A strict-correlation bound on the ground state of three electrons hopping on 8 sites of a square lattice

A finite lattice model has three spin-polarized electrons, at most one per site. The sites are A (1,0), B (2,0), C (0,1), D (1,1), E (2,1), F (3,1), G (1,2), H (2,2):

    A B
  C D E F
    G H

The softened Coulomb pair energy 300/√(r² + 4) is rounded to w = 134, 122, 106, 100, 83 at squared distances r² = 1, 2, 4, 5, 9. A trap 7r² around D gives the rounded site energies v = A 7, B 14, C 7, D 0, E 7, F 28, G 7, H 14. With n_i counting the particles on site i, the Hamiltonian is Ĥ = T + Σ v_i n_i + W, where W is the total repulsion and T hops with amplitude −t = −30 along the bonds AB, AD, BE, CD, DE, DG, EF, EH, GH. E₀ is its lowest eigenvalue.

Bounds are rounded outwards (lower ones down, upper ones up). Gaps come from the printed numbers.

The pair energies are
    B   C   D   E   F   G   H
A 134 122 134 122 100 106 100
B     100 122 134 122 100 106
C         134 106  83 122 100
D             134 106 134 122
E                 134 122 134
F                     100 122
G                         134

Upper bounds. Without hopping, the best configuration (list of occupied sites) is BCH, with repulsion 100 + 106 + 100 = 306 and site energy 35, so E₀ ≤ 341. A trial vector from diagonalizing 56 states gives E₀ ≤ 236.94, with ⟨n⟩ = A 0.36, B 0.46, C 0.55, D 0.33, E 0.31, F 0.16, G 0.36, H 0.46 (rounding makes them total 2.99). Gaps are relative to the 104.06 that hopping gains.

Lower bounds. For any potential u, Ĥ = (T + Σ (v_i + u_i) n_i) + (W − Σ u_i n_i). The first part describes free fermions, and is at least the sum of its lowest filled levels, which are rounded down here. The second is classical, and is at least its minimum over the 56 configurations.
1. Take u = 0. The filled levels sum to −71.71 − 20.51 − 19.71 = −111.93. The classical minimum is 305, at ACF (tied with BCF, CFG and CFH). So E₀ ≥ 193.07 (gap 42%).
2. Take u = −v, which leaves bare hopping. The filled levels sum to −78.55 − 30.00 − 30.00 = −138.55. The classical minimum is 306 + 35 = 341, at BCH. So E₀ ≥ 202.45 (gap 33%).
3. Take the mean field of the trial occupations, Σ_{j≠i} w_ij ⟨n_j⟩, rounded and shifted: u = (41, 19, 0, 71, 65, 36, 41, 19). The filled levels sum to −26.55 + 0.87 + 9.57 = −16.11. The classical minimum is 306 − 118 = 188, at AFG. So E₀ ≥ 171.89 (gap 63%).
4. Maximize over u, which is Kohn–Sham theory with the strictly correlated functional, and round: u = (25.5, 19.5, 12, 56, 44, 0, 25.5, 19.5). The filled levels sum to −36.79 + 2.99 + 4.07 = −29.73. The classical minimum is 356 − 101 = 255, at ADH (tied with AEG, AFG, BCH, BDG, BDH and CDF). So E₀ ≥ 225.27 (gap 11%).

Before u is rounded, mixtures of the free ground states and of the classical minima share one density, A 0.39, B 0.41, C 0.52, D 0.32, E 0.33, F 0.23, G 0.39, H 0.41 (uncertified). The determinant of the filled levels is itself a trial state, with energy at most 238.8. The gap of 11.67 has two sources: the trial vector lies 1.43 above step 4's sum of levels and 10.24 above its classical minimum. Eight of the vector's likeliest configurations are
configuration | repulsion W | Σu | W − Σu above its minimum | probability
BCH | 100 + 106 + 100 = 306 | 51 | 0 | 0.122
ACH | 122 + 100 + 100 = 322 | 57 | 10 | 0.071
BCG | 100 + 100 + 122 = 322 | 57 | 10 | 0.071
BDH | 122 + 106 + 122 = 350 | 95 | 0 | 0.068
BCE | 100 + 134 + 106 = 340 | 75.5 | 9.5 | 0.044
CEH | 106 + 100 + 134 = 340 | 75.5 | 9.5 | 0.044
ACE | 122 + 122 + 106 = 350 | 81.5 | 13.5 | 0.038
CEG | 106 + 122 + 122 = 350 | 81.5 | 13.5 | 0.038

Changing the hopping, with u optimized anew and each gap relative to that hopping's gain:
t | E₀ ≥, with u = 0 | E₀ ≥, best u | E₀ ≤ | gap
3 | 312.4 | 336.02 | 338.30 | 84%
8 | 292.2 | 318.83 | 325.60 | 44%
30 | 193.0 | 225.27 | 236.94 | 11%
80 | −36.9 | −2.13 | 10.10 | 3.7%
300 | −1052.3 | −1016.37 | −1004.13 | 0.91%